Bottom of the lowest band, from local energies, in an orthorhombic lattice with space group Pmmn

A particle in the infinite continuum has H = −∇² + V, where

V = −0.3 C₁ + 0.5 C₂ + 0.4 C₃
C₁ = cos z
C₂ = sin x sin z
C₃ = sin y sin z

The coordinates are the phases bᵢ·r of the cell's reciprocal basis, so ∇² = ∂x² + 1.5∂y² + 0.5∂z², with energies in units of ħ²b₁²/2m. Reciprocal vectors G = (h, j, l) have integer entries, and |G|² = h² + 1.5j² + 0.5l². Bound the least energy E₀, which is measured from V's mean.

Bounds are rounded outwards (lower ones down, upper ones up). Percentages come from the printed numbers.

Term by term V ≥ −(0.3×1 + 0.5×1 + 0.4×1) = −1.2, and subdividing the cell proves V ≥ v = −0.949. To improve on E₀ ≥ −0.949, write H = (∇ + ∇S)†·(∇ + ∇S) + ε, with S real and periodic. Here ε = V + ∇²S − |∇S|² is the local energy of exp(−S). The first term is nonnegative and annihilates exp(−S), so min ε ≤ E₀ ≤ max ε (Barta).

Build S from C₁, C₂ and C₃. Each symmetrized wave C below has −∇²C = tC, so its coefficient in ∇Cᵢ·∇Cⱼ is that in CᵢCⱼ times (tᵢ + tⱼ − t)/2.

wave | t | size at most
C₁ | 0.5 | 1
C₂ | 1.5 | 1
C₃ | 2 | 1
C₄ = cos 2z | 2 | 1
C₅ = sin x sin y | 2.5 | 1
C₆ = sin x sin 2z | 3 | 1
C₇ = sin y sin 2z | 3.5 | 1
C₈ = cos 2x | 4 | 1
C₉ = sin x sin y cos 2z | 4.5 | 1
C₁₀ = cos 2x cos 2z | 6 | 1
C₁₁ = cos 2y | 6 | 1
C₁₂ = cos 2y cos 2z | 8 | 1

C₁² = 1/2 + (1/2) C₄, so |∇C₁|² = 1/4 − (1/4) C₄
C₁C₂ = (1/2) C₆, so ∇C₁·∇C₂ = −(1/4) C₆
C₁C₃ = (1/2) C₇, so ∇C₁·∇C₃ = −(1/4) C₇
C₂² = 1/4 − (1/4) C₄ − (1/4) C₈ + (1/4) C₁₀, so |∇C₂|² = 3/8 − (1/8) C₄ + (1/8) C₈ − (3/8) C₁₀
C₂C₃ = (1/2) C₅ − (1/2) C₉, so ∇C₂·∇C₃ = (1/4) C₅ + (1/4) C₉
C₃² = 1/4 − (1/4) C₄ − (1/4) C₁₁ + (1/4) C₁₂, so |∇C₃|² = 1/2 − (1/4) C₄ + (1/4) C₁₁ − (1/2) C₁₂

For S = s₁C₁ + s₂C₂ + s₃C₃, ε has mean −0.25 s₁² − 0.375 s₂² − 0.5 s₃², and its terms include C₁ times −0.3 − 0.5 s₁, C₂ times 0.5 − 1.5 s₂ and C₃ times 0.4 − 2 s₃.

The coefficients −0.6, 1/3 and 0.2 would make ∇²S cancel V. Tuned for a term-by-term estimate, S = −0.24 C₁ + 0.33 C₂ + 0.2 C₃ gives
ε = −0.0752375 − 0.18 C₁ + 0.005 C₂ + 0.0380125 C₄ − 0.033 C₅ − 0.0396 C₆ − 0.024 C₇ − 0.0136125 C₈ − 0.033 C₉ + 0.0408375 C₁₀ − 0.01 C₁₁ + 0.02 C₁₂.
The waves add up to at most 0.4371 in size, so E₀ ≥ −0.513.

Tuned for the true minimum, S = −0.35 C₁ + 0.28 C₂ + 0.17 C₃ gives
ε = −0.074475 − 0.125 C₁ + 0.08 C₂ + 0.06 C₃ + 0.04765 C₄ − 0.0238 C₅ − 0.049 C₆ − 0.02975 C₇ − 0.0098 C₈ − 0.0238 C₉ + 0.0294 C₁₀ − 0.007225 C₁₁ + 0.01445 C₁₂.
At (π/2, π/2, 0), ε ≈ −0.226, and subdivision proves −0.227 ≤ ε ≤ 0.19 everywhere.

Since min ε is concave in S, it can be maximized numerically, and then proved by subdivision. The listed waves join S in order of their terms' sizes in the last ε above. The shortfall is measured from the upper end of −0.13329 ≤ E₀ ≤ −0.13328, which Ritz's method and a Schur complement give in 722 fully symmetric functions (the ground state is positive, so it has that symmetry).

waves in S | rounded coefficients of C₁, C₂, C₃ | E₀ ≥ | relative shortfall | time
C₁, C₂ and C₃ | −0.36, 0.27, 0.18 | −0.2258 | 69% | 83 ms
+ C₄, C₆ | −0.46, 0.28, 0.19 | −0.2110 | 58% | 0.1 s
+ C₅, C₇, C₁₀ | −0.43, 0.30, 0.18 | −0.1734 | 30% | 0.6 s
+ C₈, C₉, C₁₁, C₁₂ | −0.46, 0.32, 0.19 | −0.1515 | 14% | 1.5 s
+ 12 more from the previous row's ε | −0.50, 0.33, 0.20 | −0.1398 | 4.9% | 0.98 s
+ 24 more from the previous row's ε | −0.52, 0.33, 0.20 | −0.1344 | 0.84% | 1.7 s

Add one wave to C₁, C₂ and C₃ and optimize again, for six of the nine others. C₄ with a rounded coefficient of 0.0065 gives E₀ ≥ −0.2223 (removing 3.8% of the shortfall), C₅ with −0.017 gives −0.2161 (10%), C₆ with −0.010 gives −0.2228 (3.2%), C₇ with −0.0095 gives −0.2229 (3.1%), C₉ with −0.014 gives −0.2171 (9.4%) and C₁₀ with 0.0062 gives −0.2129 (14%).

Second-order perturbation theory gives −0.3²×(1/2)/0.5 − 0.5²×(1/4)/1.5 − 0.4²×(1/4)/2 ≈ −0.1517, which is provably too low, by about 14% of |E₀|.